Quantum Max Cut on a triangle-free graph with 14 vertices and 24 edges

On 14 qubits, hᵢⱼ = (1 − SWAPᵢⱼ)/2 projects on a singlet. Bound the top eigenvalue λ of Σ hᵢⱼ over the 24 edges 1–2, 1–5, 1–9, 2–3, 2–13, 3–4, 3–7, 3–11, 4–5, 4–14, 5–6, 5–12, 6–7, 6–10, 6–13, 7–8, 8–9, 8–12, 9–10, 9–14, 10–11, 11–12, 12–13, 13–14.

Bounds are rounded outwards (lower ones down, upper ones up). Percentages come from the printed bounds, and the share of λ that the matching achieves is rounded down.

Any state's score bounds λ from below. A maximum cut, {1,3,5,8,10,13,14} | {2,4,6,7,9,11,12}, misses 1–5, 6–7, 11–12, 13–14, and scores 20/2 as a product state. Singlets on the matching 1–9, 2–13, 3–11, 4–14, 5–12, 6–10, 7–8 leave 1/4 on the other edges, and score 7 + 17/4 = 11.25.

From above, a star of d edges has Σh ≤ (d+1)/2, so the positive parts of 2⟨h⟩ − 1 form a fractional matching. Its dual, yᵢ + yⱼ ≥ 1 with y = 1/2 on every vertex, gives λ ≤ (24 + 7)/2 = 15.5.

Squares of Hermitian operators are nonnegative, and expand by h² = h and {hᵢⱼ, hᵢₖ} = (hᵢⱼ + hᵢₖ − hⱼₖ)/2. Images are under the 16 symmetries generated by (6 12)(7 11)(8 10), (1 2)(3 9)(4 14)(5 13)(6 12)(7 8)(10 11), (1 4)(2 14)(3 9)(6 12)(7 8)(10 11) and (1 7)(2 8)(3 9)(4 10)(5 6)(11 14)(12 13).
  (2 − (h₁,₂ + h₁,₅ + h₁,₉))² = 4 − 2(h₁,₂ + h₁,₅ + h₁,₉) − 0.5(h₂,₅ + h₂,₉ + h₅,₉), weight 5, 8 images
  (5 − 2(h₁,₅ + h₄,₅ + h₅,₆ + h₅,₁₂))² = 25 − 10(h₁,₅ + h₄,₅ + h₅,₆ + h₅,₁₂) − 2(h₁,₄ + h₁,₆ + h₁,₁₂ + h₄,₆ + h₄,₁₂ + h₆,₁₂), weight 1, 4 images
  (5 − 2(h₁,₉ + h₈,₉ + h₉,₁₀ + h₉,₁₄))² = 25 − 10(h₁,₉ + h₈,₉ + h₉,₁₀ + h₉,₁₄) − 2(h₁,₈ + h₁,₁₀ + h₁,₁₄ + h₈,₁₀ + h₈,₁₄ + h₁₀,₁₄), weight 1, 2 images
The weighted sum is ≥ 0, with constant 8×5×4 + 4×25 + 2×25 = 310. Dropping non-edges, each coefficient of −h should reach 20:
  1–2, 4–14, 7–8, 10–11: 2×5×2 = 20
  8 edges like 1–5: 5×2 + 10 = 20
  8 edges like 1–9: 5×2 + 10 = 20
  5–6, 5–12, 6–13, 12–13: 2×10 = 20
So λ ≤ 310/20 = 15.5.

Diagonalization certifies 13.3019 ≤ λ ≤ 13.3020. Measured from the lower end, the stars are 17% off and these squares 17%. At level k of a hierarchy, a semidefinite program finds the best sum of squares of degree-k polynomials in Paulis or swaps:
  Pauli level 1 (14 moments): λ ≤ 18.9906, 43% off
  swap level 1 (272 moments, 0.1 s): λ ≤ 14.0717, 5.8% off
  Pauli level 2 (272 moments, 0.3 s): λ ≤ 13.6516, 2.6% off

Uncertified ⟨h⟩ at swap level 1 (in brackets, the top eigenstate), for one edge of each symmetry class: 0.71 (0.79) on 1–2, 0.56 (0.34) on 1–5, 0.57 (0.58) on 1–9, 0.56 (0.70) on 5–6.

Total spin 7 scores 0. For each lower total spin S, the top eigenvalue, and its bound from swap level 1 with ⟨hS²⟩ = S(S+1)⟨h⟩ imposed:
  S = 6, irrep [13,1], dimension 14 − 1 = 13: x/2 ≈ 3.225, where x² − 8x + 10 = 0; bound 3.384
  S = 5, irrep [12,2], dimension 91 − 14 = 77: 6.102; bound 6.594
  S = 4, irrep [11,3], dimension 364 − 91 = 273: 8.712; bound 9.297
  S = 3, irrep [10,4], dimension 1001 − 364 = 637: 10.779; bound 11.290
  S = 2, irrep [9,5], dimension 2002 − 1001 = 1001: 11.995; bound 12.718
  S = 1, irrep [8,6], dimension 3003 − 2002 = 1001: 12.869; bound 13.646
  S = 0, irrep [7,7], dimension 3432 − 3003 = 429: 13.302; bound 14.066
Only S = 0 and 1 have bounds reaching λ.

By the printed squares alone, the matching achieves 11.25/15.5 ≥ 72.5% of λ.